Ground state of a quantum tree with eight Dirichlet ends

The wires are AB, AC, AD, CF, DE, EG, EH, HI, IJ, IK, JL, JM, CO, DO, HO, JO, LO, LO, MO, MO of length 1. On each, the Hamiltonian is −d²/dx². At an end marked O, ψ = 0. At the vertices A to M, ψ is continuous and its outgoing slopes add up to zero. Bound the lowest level λ₁.

Bounds are rounded outwards (lower ones down, upper ones up), and the tabulated energies are rounded up. Gaps come from the printed bounds.

The total length is 20, and cutting AB, CF, EG or IK would isolate a part from O, so rearrangement onto an interval with one free end gives λ₁ ≥ π²/1600 ≥ 0.00616.

The torsion function w solves −w″ = 1. Its vertex values, named after the vertices, obey Σ(own − neighbour's)/ℓ = Σℓ/2, summed over a vertex's wires, of lengths ℓ:

6A − 2B − 2C − 2D = 3
−2A + 2B = 1
−2A + 6C − 2F = 3
−2A + 6D − 2E = 3
−2D + 6E − 2G − 2H = 3
−2C + 2F = 1
−2E + 2G = 1
−2E + 6H − 2I = 3
−2H + 6I − 2J − 2K = 3
−I + 4J − L − M = 2
−2I + 2K = 1
−2J + 6L = 3
−2J + 6M = 3

So (A, B, C, D, E, F, G, H, I, J, K, L, M) = (696, 779, 514, 546, 693, 597, 776, 508, 582, 324, 665, 191, 191)/166.

wire | ℓ | w, with x from the first end | maximum | ∫w | ∫w²
AB | 1 | 348/83 + x − x²/2 | 4.693 at B | 4.526 | 20.51
AC | 1 | 348/83 − 99x/166 − x²/2 | 4.193 at A | 3.728 | 14.00
AD | 1 | 348/83 − 67x/166 − x²/2 | 4.193 at A | 3.824 | 14.69
CF | 1 | 257/83 + x − x²/2 | 3.596 at F | 3.430 | 11.79
DE | 1 | 273/83 + 115x/83 − x²/2 | 4.175 at E | 3.815 | 14.62
EG | 1 | 693/166 + x − x²/2 | 4.675 at G | 4.508 | 20.34
EH | 1 | 693/166 − 51x/83 − x²/2 | 4.175 at E | 3.701 | 13.80
HI | 1 | 254/83 + 157x/166 − x²/2 | 3.507 at x = 157/166 | 3.366 | 11.35
IJ | 1 | 291/83 − 175x/166 − x²/2 | 3.506 at I | 2.812 | 8.11
IK | 1 | 291/83 + x − x²/2 | 4.006 at K | 3.839 | 14.76
JL | 1 | 162/83 − 25x/83 − x²/2 | 1.952 at J | 1.635 | 2.73
JM | 1 | 162/83 − 25x/83 − x²/2 | 1.952 at J | 1.635 | 2.73
CO | 1 | 257/83 − 431x/166 − x²/2 | 3.096 at C | 1.632 | 3.46
DO | 1 | 273/83 − 463x/166 − x²/2 | 3.289 at D | 1.728 | 3.89
HO | 1 | 254/83 − 425x/166 − x²/2 | 3.060 at H | 1.613 | 3.39
JO | 1 | 162/83 − 241x/166 − x²/2 | 1.952 at J | 1.059 | 1.44
LO | 1 | 191/166 − 54x/83 − x²/2 | 1.151 at L | 0.659 | 0.55
LO | 1 | 191/166 − 54x/83 − x²/2 | 1.151 at L | 0.659 | 0.55
MO | 1 | 191/166 − 54x/83 − x²/2 | 1.151 at M | 0.659 | 0.55
MO | 1 | 191/166 − 54x/83 − x²/2 | 1.151 at M | 0.659 | 0.55

For a positive function, the least value of −w″/w is a lower bound (Barta), so λ₁ ≥ 1/max w ≥ 0.2130. As a trial state, w gives λ₁ ≤ ∫w/∫w² ≈ 49.49/163.8, at most 0.3022.

Grounding one more vertex (ψ = 0 there) gives a lowest level of at most λ₂. The new torsion function peaks at 3.734 for A, 4.073 for B, 4.152 for C, 7/2 for D, 7/2 for E, 4.418 for F, 4.074 for G, 91/22 for H, 115/26 for I, 4.598 for J, 4.557 for K, 4.674 for L and 4.674 for M. With D grounded it has A = 2, B = 5/2, C = 2, E = 21/10, F = 5/2, G = 13/5, H = 11/5, I = 3, J = 9/5, K = 7/2, L = 11/10, M = 11/10 and peaks at K, so Barta gives λ₂ ≥ 0.285.

With more digits, the energy of w is 49.4859/163.792 ≈ 0.302126, and its variance is 20/163.792 − 0.302126² ≈ 0.030826. Temple's inequality needs λ₂ above that energy, so 0.285 is of no use with w. Each further step solves −v″ = w and replaces w by v. The table gives its energy and variance, and Temple's bound both with λ₂ ≥ 0.285 and with λ₂ ≥ 0.449, which an exact count of levels proves.

step | upper | variance | lower, with 0.285 | with 0.449 | smaller gap/upper | time so far
1 | 0.3022 | 0.030826 | no bound | 0.0922 | 69% | <1 ms
2 | 0.2840 | 0.001123 | no bound | 0.2771 | 2.4% | 3 ms
3 | 0.281721 | 0.0001964 | 0.2218 | 0.2805 | 0.43% | 6 ms
4 | 0.281141 | 5.9×10⁻⁵ | 0.26585 | 0.28078 | 0.13% | 9 ms

With the bound on λ₂ at 1.60 times the last energy, this converges slowly. On a wire of length ℓ, a solution of energy k² is fixed by its end values, which allows an exact count. The number of levels below k² is Σ⌊kℓ/π⌋ plus the number of negative Gaussian pivots of the vertex matrix with diagonal Σ cot kℓ and off-diagonals −1/sin kℓ.

Here every kℓ is below π, so only the pivots count.

k | pivots, A to M | count
0.5299 | 5.12, 0.943, 3.74, 3.23, 3.91, 0.442, 0.588, 1.87, 3.03, 5.54, 0.116, 2.58, 0.067 | 0
0.53 | 5.12, 0.943, 3.74, 3.22, 3.91, 0.441, 0.588, 1.87, 3.03, 5.53, 0.112, 2.51, −0.191 | 1

The count alone gives 0.28079 ≤ λ₁ ≤ 0.28090.